16 spin-½ electrons on Haldane's sphere at 2l = 11 with V₀ repulsion, total spin 0

N = 16 spin-½ electrons share the 12 orbitals of one Landau level on a sphere, a finite shell with l = 11/2. That is the value 2l = (3/4) N − 1 of the singlet ν = 4/3 state. With n_m the number of pairs of angular momentum 2l − m (spin triplets for odd m, singlets otherwise), and Haldane's pseudopotentials V_m as coefficients,
H = n₀.
Bound the lowest energy E with total spin S = 0.

Bounds are rounded outwards (lower ones down, upper ones up), and the certificate's constant down. Gaps come from the printed numbers.

The 12 numbers n_m ≥ 0 sum to 120, of which S(S + 1)/2 + 3N(N − 2)/8 = 84 are triplets. Spread evenly over the pair states they give 10.61538, the mean energy of all 70,785 states with S = S_z = 0. The best S = 0 vector in 11,483 occupation states (2 s) gives E ≤ 7.66667. Gaps to the upper bound are given as shares of the 2.94871 gained below that mean.

Minimizing ⟨H⟩ over mean n_m, under conditions that every state obeys, bounds E from below. The rank-k density multipole has the square G_k = 16 + 2 Σ R_k(m) n_m ≥ 0, where the 6j symbol in R_k(m) = 12(−1)^m{11/2 11/2 11−m; 11/2 11/2 k} makes it a polynomial in x = (11 − m)(12 − m)/71.5 − 1: R₁ = x, R₂ = (429 x² + 6 x − 143)/280. The spin density gives G′_k = 48 + 2 (Σ_triplet − 3 Σ_singlet) R_k n_m ≥ 0. The eight holes form h_m = n_m − (1/3) w_m ≥ 0 pairs in a channel of w_m states, so n₀ ≥ 23/3, n₁ ≥ 21, n₂ ≥ 19/3 and so on.
The G_k with k ≤ 3 leave the bound at the trivial 0.
With G₁, …, G₄ alone, the minimum 1.35551 has n₀ ≈ 1.355515, n₁ ≈ 45.61, n₄ ≈ 22.25, n₅ ≈ 36.70, n₁₀ ≈ 12.40 and n₁₁ ≈ 1.69, where R₄ ≈ 0.181, −0.478, 0.276, −0.087, 0.720, 1.000 and G₁ = G₂ = G₃ = G₄ = 0.
With G₁, …, G₅ alone, the minimum 4.45665 has n₀ ≈ 4.456658, n₁ ≈ 36.09, n₃ ≈ 18.47, n₄ ≈ 29.05, n₇ ≈ 20.49, n₈ ≈ 2.49 and n₉ ≈ 8.96, where R₅ ≈ 0.075, −0.333, 0.168, −0.293, 0.390, 0.408, 0.007 and G₁ = G₂ = G₃ = G₄ = G₅ = 0.
With G₁, …, G₆ alone, the minimum 4.90669 has n₀ ≈ 4.906695, n₁ ≈ 34.22, n₃ ≈ 29.40, n₄ ≈ 11.88, n₆ ≈ 16.15, n₇ ≈ 14.65, n₈ ≈ 3.06 and n₁₁ ≈ 5.74, where R₆ ≈ 0.025, −0.165, −0.275, −0.249, 0.340, −0.087, −0.455, 1.000 and G₁ = G₂ = G₃ = G₄ = G₅ = G₆ = 0.
With G₁, …, G₈ alone, the minimum 5.10762 has n₀ ≈ 5.107626, n₁ ≈ 32.71, n₂ ≈ 3.97, n₃ ≈ 27.21, n₄ ≈ 2.26, n₅ ≈ 19.57, n₆ ≈ 8.53, n₇ ≈ 1.05, n₈ ≈ 16.13 and n₁₁ ≈ 3.45, where R₈ ≈ 0.001, −0.016, 0.083, −0.241, 0.394, −0.275, −0.168, 0.395, 0.049, 1.000 and G₁ = G₂ = G₃ = G₄ = G₅ = G₆ = G₇ = G₈ = 0.
Each row gives the bound, and the multipole that its minimum violates most (relative to its constant term), both from unrounded n_m.
conditions | E ≥ | gap | worst multipole | time
G_k, k ≤ 3 | 0.00000 | 260% | G₄ = −43 | <1 ms
G_k, k ≤ 4 | 1.35551 | 214% | G₅ = −70 | 1 ms
G_k, k ≤ 5 | 4.45665 | 109% | G₆ = −31 | 2 ms
G_k, k ≤ 6 | 4.90669 | 94% | G₇ = −33 | 2 ms
G_k, k ≤ 8 | 5.10762 | 87% | G₉ = −16 | 2 ms
G_k, k ≤ 10 | 5.11145 | 87% | G′₂ = −44 | 2 ms
all G_k, G′_k | 5.11349 | 87% | all ≥ 0 | 4 ms
+ holes | 7.66666 | 0.00034% | all ≥ 0 | 10 ms

A rounded certificate for the full linear program subtracts
h₀
from H, leaving the constant 7.66666666 and pair energies ≥ 0.00000000. So E ≥ 0 + 7.66666666 ≥ 7.66666.

In all, 7.66666 ≤ E ≤ 7.66667.

The mean n_m for m ≤ 9 at each optimum, and the structure factor from all the unrounded n_m (uncertified):
m | x | spread evenly | linear program | best trial
0 | 0.85 | 10.62 | 7.67 | 7.67
1 | 0.54 | 26.73 | 26.08 | 27.95
2 | 0.26 | 8.77 | 7.26 | 9.20
3 | 0.01 | 21.64 | 24.93 | 21.20
4 | −0.22 | 6.92 | 13.49 | 7.82
5 | −0.41 | 16.55 | 13.00 | 16.19
6 | −0.58 | 5.08 | 3.67 | 5.85
7 | −0.72 | 11.45 | 9.15 | 11.14
8 | −0.83 | 3.23 | 2.92 | 3.85
9 | −0.92 | 6.36 | 8.02 | 6.29
G_k/16 for k = 1, …, 11, linear program: 0, 0, 0, 1.20, 0, 0, 0.30, 0.73, 0.55, 0.78, 0.07.
Best trial: 0.06, 0.17, 0.19, 0.25, 0.31, 0.36, 0.43, 0.44, 0.46, 0.47, 0.47.

The same conditions, spin by spin, put each of S = 0, 1, 2, 3 and 4 between 7.66666 and 7.66667.
No spin is excluded for the ground state. A Zeeman term −B S_z forces S = 4 when B > 0.00001.